Boundary terms in a cluster bound for the t–J model on the square lattice at n = 2/3

Spin-½ electrons move on an infinite two-dimensional lattice, and the operators c are projected so that no site is doubly occupied. The bond vectors, in the lattice basis, are (1,0), (0,1). Each site has four bonds.

  H = Σ_bonds [−t T_ij + J(S_i·S_j − (1/4) n_i n_j)],

with T_ij = Σ_σ (c†_iσ c_jσ + h.c.), n_i = n_i↑ + n_i↓ and S_i the spin at i. Here t = 1 and J = 1. There are n = 2/3 electrons per site, and e is the ground-state energy per site.

Take the cluster 01 02 10 11 12 21, with sites numbered 1 to 6 in that order. Sites are named by position, so 10 is the site at (1,0). Which equalities between the means of equivalent operators raise its lower bound on e most, once the weights of H's own terms are optimized?

Bounds are rounded outwards (lower ones down, upper ones up). Gaps and percentages come from the printed numbers.

Averaging a ground state over the lattice's symmetries keeps its energy and gives equivalent terms equal means. So if a cluster operator h has the same total coefficient, for each type of term, as one cell of H − μ Σ n_i, then e − (2/3)μ = ⟨h⟩, which is at least the lowest level λ of h over all sectors of particle number and Sᶻ. Each bound has its own best μ, and a cluster's means refer to a mixture of the lowest states of h with the right density. The cluster has the bonds 12 14 25 34 45 46. Equal weights give
  h = −(1/3)(T_12 + T_14 + T_25 + T_34 + T_45 + T_46) + (1/3)(S_1·S_2 + S_1·S_4 + S_2·S_5 + S_3·S_4 + S_4·S_5 + S_4·S_6) − (1/12)(n_1 n_2 + n_1 n_4 + n_2 n_5 + n_3 n_4 + n_4 n_5 + n_4 n_6) − μ[(1/6)(n_1 + n_2 + n_3 + n_4 + n_5 + n_6)],
and e ≥ −1.5484 at μ ≈ 0.00. The largest sector has 90 states. Some of the means that should agree are (uncertified)
  T_12 0.652, T_14 0.369, T_34 0.585;
  S_1·S_2 −0.201, S_1·S_4 −0.058, S_3·S_4 −0.188;
  n_1 n_2 0.302, n_1 n_4 0.384, n_3 n_4 0.390;
  n_1 0.629, n_2 0.638, n_3 0.726, n_4 0.652.
The optimized weights, at μ = 0.15, round to
  h = −0.07(T_12 + T_25)/2 − 0.97(T_14 + T_45)/2 − 0.96(T_34 + T_46)/2 + 0.03(S_1·S_2 + S_2·S_5)/2 + 1.03(S_1·S_4 + S_4·S_5)/2 + 0.94(S_3·S_4 + S_4·S_6)/2 − 0.12(n_1 n_2 + n_2 n_5)/2 − 0.19(n_1 n_4 + n_4 n_5)/2 − 0.19(n_3 n_4 + n_4 n_6)/2 − 0.03(n_1 + n_5)/2 + 0.07 n_2 − 0.05(n_3 + n_6)/2 − 0.14 n_4.
With 0, 1, 2, … electrons the lowest levels are about 0.00, −1.05, −1.552, −1.554, −1.556, −1.542, −1.40. The proved minimum gives e ≥ −1.5564 + 0.15 × 2/3 = −1.4564. A separate certificate, not shown, has less rounded coefficients, and its own minimum over all particle numbers gives −1.4563.

Upper bounds come from trial states. Uncorrelated sites, filled at random, have energy −2/9. A Fermi sea with one fixed spin direction on each site in a quadrupled cell (a net spin of 0.08 per site, densities that differ by up to 0.49 on equivalent sites) gives e ≤ −0.8103. Separate strips holding 7/8 of the bonds, in matrix-product states of bond dimension 120, give e ≤ −1.0963. A gap is the distance from a lower bound to −1.0963, relative to the energy −2/9 + 1.0963 ≈ 0.8741 gained over the uncorrelated sites.

If operators F and G are equivalent in the lattice, a multiple of F − G may be added to h, and the best one forces ⟨F⟩ = ⟨G⟩. Below, operators are averaged over the permutations generated by (1 5)(3 6). We write S_ij = ½ c†_i σ c_j + h.c. (σ being the Pauli matrices). For the five types of operator whose means disagree most, among simple ones on up to three orbitals, imposing just the most violated relation gives
  T_36 − T_24, with mean 0.586: e ≥ −1.4067;
  n_4 T_36 − n_1 T_24, with mean 0.587: e ≥ −1.4044;
  n_1 T_36 − n_1 T_56, with mean 0.408: e ≥ −1.4288;
  S_2·S_4 − S_3·S_6, with mean 0.309: e ≥ −1.4172;
  S_4·S_12 − S_3·S_46, with mean 0.292: e ≥ −1.4099.
Each step below makes such trials and keeps the best, reoptimizing all coefficients. An arrow is a translation, and ~ another symmetry.
step | F | G | their sites | ⟨F⟩, ⟨G⟩ before | both after | lower bound | its rise as a share of the starting gap
1 | n_4 T_36 | n_1 T_24 | 11 10 21 ~ 01 02 11 | 0.472, −0.115 | 0.037 | −1.4044 | 14%
2 | S_4·S_12 | S_1·S_25 | 11 01 02 ~ 01 02 12 | −0.065, −0.161 | −0.098 | −1.3994 | 1.4%
3 | n_1 T_34 | n_1 T_25 | 01 10 11 ~ 01 02 12 | 0.336, 0.299 | 0.318 | −1.3967 | 0.8%
4 | S_3·S_14 | S_3·S_46 | 10 01 11 ~ 10 11 21 | −0.059, −0.110 | −0.105 | −1.3958 | 0.3%
5 | S_2·S_15 | S_4·S_13 | 02 01 12 ~ 11 01 10 | −0.105, −0.155 | −0.126 | −1.3924 | 0.9%
6 | T_15 | T_13 | 01 12 ~ 01 10 | 0.205, 0.081 | 0.221 | −1.3905 | 0.5%
7 | n_1 T_35 | n_3 T_16 | 01 10 12 ~ 10 01 21 | 0.057, 0.016 | 0.059 | −1.3896 | 0.3%
8 | S_1·S_24 | S_4·S_36 | 01 02 11 ~ 11 10 21 | −0.126, −0.160 | −0.132 | −1.3876 | 0.6%
9 | n_4 T_13 | n_1 T_24 | 11 01 10 ~ 01 02 11 | 0.150, 0.107 | 0.119 | −1.3866 | 0.3%
10 | n_1 T_56 | n_3 T_56 | 01 12 21 ~ 10 12 21 | 0.153, 0.113 | 0.142 | −1.3856 | 0.3%
11 | T_36 | T_13 | 10 21 ~ 01 10 | 0.232, 0.204 | 0.211 | −1.3848 | 0.2%
12 | S_1·S_56 | S_1·S_36 | 01 12 21 ~ 01 10 21 | 0.010, −0.020 | 0.002 | −1.3843 | 0.1%
13 | n_3 T_24 | n_2 T_13 | 10 02 11 ~ 02 01 10 | 0.199, 0.173 | 0.199 | −1.3837 | 0.2%
14 | n_1 T_56 | n_1 T_36 | 01 12 21 ~ 01 10 21 | 0.148, 0.126 | 0.145 | −1.3832 | 0.1%
15 | S_2·S_13 | S_3·S_24 | 02 01 10 ~ 10 02 11 | 0.043, 0.024 | 0.028 | −1.3828 | 0.1%

At step 5 the largest mismatch, 0.062 between n_1 T_56 and n_3 T_15, would have gained 0.0007, against 0.0034 for the one kept.

Optimizing the weights of H's terms imposes 9 relations and gives −1.4563. Whole families add to that:
family | more relations | lower bound | share of that gap closed
+ S_k·S_ij | 18 | −1.3892 | 19%
+ n_k T_ij | 18 | −1.3938 | 17%
+ T_ij | 3 | −1.4009 | 15%
+ n_k S_i·S_j | 18 | −1.4030 | 15%
+ S_i·S_j | 3 | −1.4096 | 13%
+ n_k n_i n_j | 6 | −1.4348 | 6.0%
+ n_i n_j | 3 | −1.4355 | 5.8%
+ the families on up to two orbitals together | 9 | −1.3990 | 16%
+ the families on up to three orbitals together | 69 | −1.3761 | 22%
The single families' largest mismatches at the optimized weights are S_2·S_14 −0.010 against S_1·S_25 −0.302; n_4 T_36 0.472 against n_1 T_24 −0.115; T_15 0.586 against T_13 0.000; n_1 S_5·S_6 0.000 against n_1 S_3·S_6 −0.164; S_2·S_4 0.029 against S_1·S_5 −0.280; n_1 n_2 n_4 0.219 against n_1 n_2 n_5 0.155; n_2 n_4 0.438 against n_3 n_6 0.374.
The last row took 1 s from a warm start, and the 15 chosen relations reach 92% of its gain over their starting point.

The gap 0.2798 of the best bound splits among the terms of H by the difference of their uncertified means:
term | coefficient per site | mean in the bound | in the best trial state | part of the gap
T_ij | −2 | 0.447 | 0.329 | 0.236
S_i·S_j | 2 | −0.140 | −0.113 | 0.054
n_i n_j | −0.5 | 0.403 | 0.423 | −0.010

Result: −1.3761 ≤ e ≤ −1.0963, a gap of 32%. The lower bound comes from adding the families on up to three orbitals together, by a separate certificate that is not shown. The best mean-field energy found, −0.8103, is too high by 0.2860 to 0.5658.